Weighted clusters for the SU(3) Heisenberg model on the bond-decorated trellis lattice, J = (1, 1, 1)

SU(3) spins, each with three colours, sit on the infinite trellis lattice with an extra site on every bond. Its 2D cell has seven sites (A1, A2, B1, B2, C1, C2, D), and B2(1,0) is B2 shifted by (1,0) cells. Each cell's ten bonds form three symmetry classes:
class 1, J₁ = 1: A1–B2, A1–B2(1,0), A2–B1, A2–B1(−1,0) (making chains)
class 2, J₂ = 1: A1–C1, A1–C2, A2–C1, A2–C2(−1,0) (making chains)
class 3, J₃ = 1: A1–D, A2–D(0,−1) (making three-site paths)
H = Σ J Pᵢⱼ counts each bond once. Pᵢⱼ swaps two sites' colours. Bound the ground-state energy per site, e.

Bounds are rounded outwards (lower ones down, upper ones up), and a tiny safety margin can shift even round values. Gaps and percentages come from the printed numbers.

Let p₁, p₂, p₃ be the means of ⟨P⟩ over each class. Then e = (4/7)p₁ + (4/7)p₂ + (2/7)p₃. The contents of Young diagrams with at most three rows show 2p₁ + 2p₂ + p₃ ≥ −2 on a five-arm star (A1, B2, C1, C2, D, B2(1,0)). Multiplying by 2/7 gives e ≥ −0.5715.

Any state bounds e from above. These repeat a unit along the given cell vectors, perhaps with commuting or disjoint gates on top, so that interval arithmetic can evaluate them on the infinite lattice.
optimized unit | repeated by | e ≤
seven unentangled spins | (1,0) (0,1) | 10⁻⁶
one 10-site and two 9-site clusters | (2,0) (1,−2) | −0.4167
one 10-site and two 9-site clusters joined by seven 3-site and one 2-site gate | (2,0) (1,−2) | −0.4865

For Anderson's cluster bound, spread one cell's total couplings, 4 for p₁, 4 for p₂ and 2 for p₃, over the matching terms in a cluster, to make an operator W. Averaged over its symmetry copies, ⟨W⟩ = 7e in the ground state, so e ≥ λ/7 for its lowest eigenvalue λ. The weights can be tuned, and other terms added with weights that cancel over equivalent places, since neither changes that average. These are five of 38 clusters tried with tuned weights, each the best trade-off of bound and simplicity in its size range, except IV, picked as a weaker contrast:
I, A1 with its five neighbours: A1, D, C1, C2, B2, B2(1,0)
II, A1 with its five neighbours and two further sites: A1, D, C1, C2, B2, B2(1,0), A2, A2(1,0)
III, A1 with its five neighbours and three further sites: A1, D, A2(0,1), C1, C2, B2, B2(1,0), B1(0,1), B1(−1,1)
IV, a class-3 bond with three of its five neighbours and four further sites: A1, D, A2(0,1), B2, B2(1,0), A1(1,0), A1(−1,0), C1(0,1), C2(−1,1)
V, D with its two neighbours and eight further sites: D, A1, A2(0,1), B2, B1(0,1), B2(1,0), B1(−1,1), C1, C2, C1(0,1), C2(−1,1)

The table has certified lower bounds on e, with the number of free weights in brackets. The gap is from a row's best bound to the best trial state's energy, relative to 0.9627, that state's depth below the infinite-temperature energy 10/21.
cluster | sites | bonds by class | equal weights | tuned weights | added pair terms | added three-site terms | gap | seconds
I | 6 | 2+2+1 | −0.5715 | none free | none free | none free | 8.8% | <0.1
II | 8 | 2+4+1 | −0.8060 | −0.5715 (1) | none free | none free | 8.8% | 0.4
III | 9 | 4+2+2 | −0.7980 | −0.5715 (2) | −0.5715 (5) | −0.5715 (14) | 8.8% | 1
IV | 9 | 4+2+2 | −1.0383 | −0.9840 (2) | none free | none free | 52% | 0.7
V | 11 | 4+4+2 | −0.5692 | none free | none free | not run | 8.6% | 2
The 8 sites of II beat the 9 of IV by 0.4125.

Number the sites of I from 1 to 6. Equal weights put 2 for p₁ on 1–5, 1–6; 2 for p₂ on 1–3, 1–4; 2 for p₃ on 1–2. For the Young diagrams [3,2,1], [4,1,1], [2,2,2], [5,1], [4,2], W's lowest levels are −4.0000, −4.0000, −2.0000, −2.0000, 0.0000, and no other sector goes below the least of them. Interval Cholesky factorization proves W ≥ −4.0001, so e ≥ −0.5715.

The best lower bound is the table's entry for V with equal weights, whose certificate isn't printed. So −0.5692 ≤ e ≤ −0.4865, which is 0.4865 to 0.5692 below the unentangled state's 0.
uncertified mean | optimum of cluster V | best trial state | difference × coefficient in e
p₁ | −0.4429 | −0.2787 | 0.0938
p₂ | −0.4429 | −0.4201 | 0.0130
p₃ | −0.2207 | −0.3051 | −0.0241
The last column adds up to 0.0827, which is cluster V's gap.

Reusing cluster I, without added terms, at other values of J₃ gives these bounds, beside its uncertified means:
J₃ | e ≥ | p₁ | p₂ | p₃
0.25 | −0.5607 | −0.50 | −0.50 | 0.10
0.5 | −0.5570 | −0.49 | −0.49 | 0.00
0.75 | −0.5607 | −0.47 | −0.47 | −0.10
1.25 | −0.6429 | −0.25 | −0.25 | −1.00
1.5 | −0.7143 | −0.25 | −0.25 | −1.00
2 | −0.8572 | −0.25 | −0.25 | −1.00
Used as a trial state at another J₃, the original ground state has energy e + ((2/7)p₃)(J₃ − 1), which can't be below that row's bound. Since e ≤ −0.4865, J₃ = 0.25 gives p₃ ≤ (−0.5607 + 0.4865)/(−3/14) ≤ 0.347.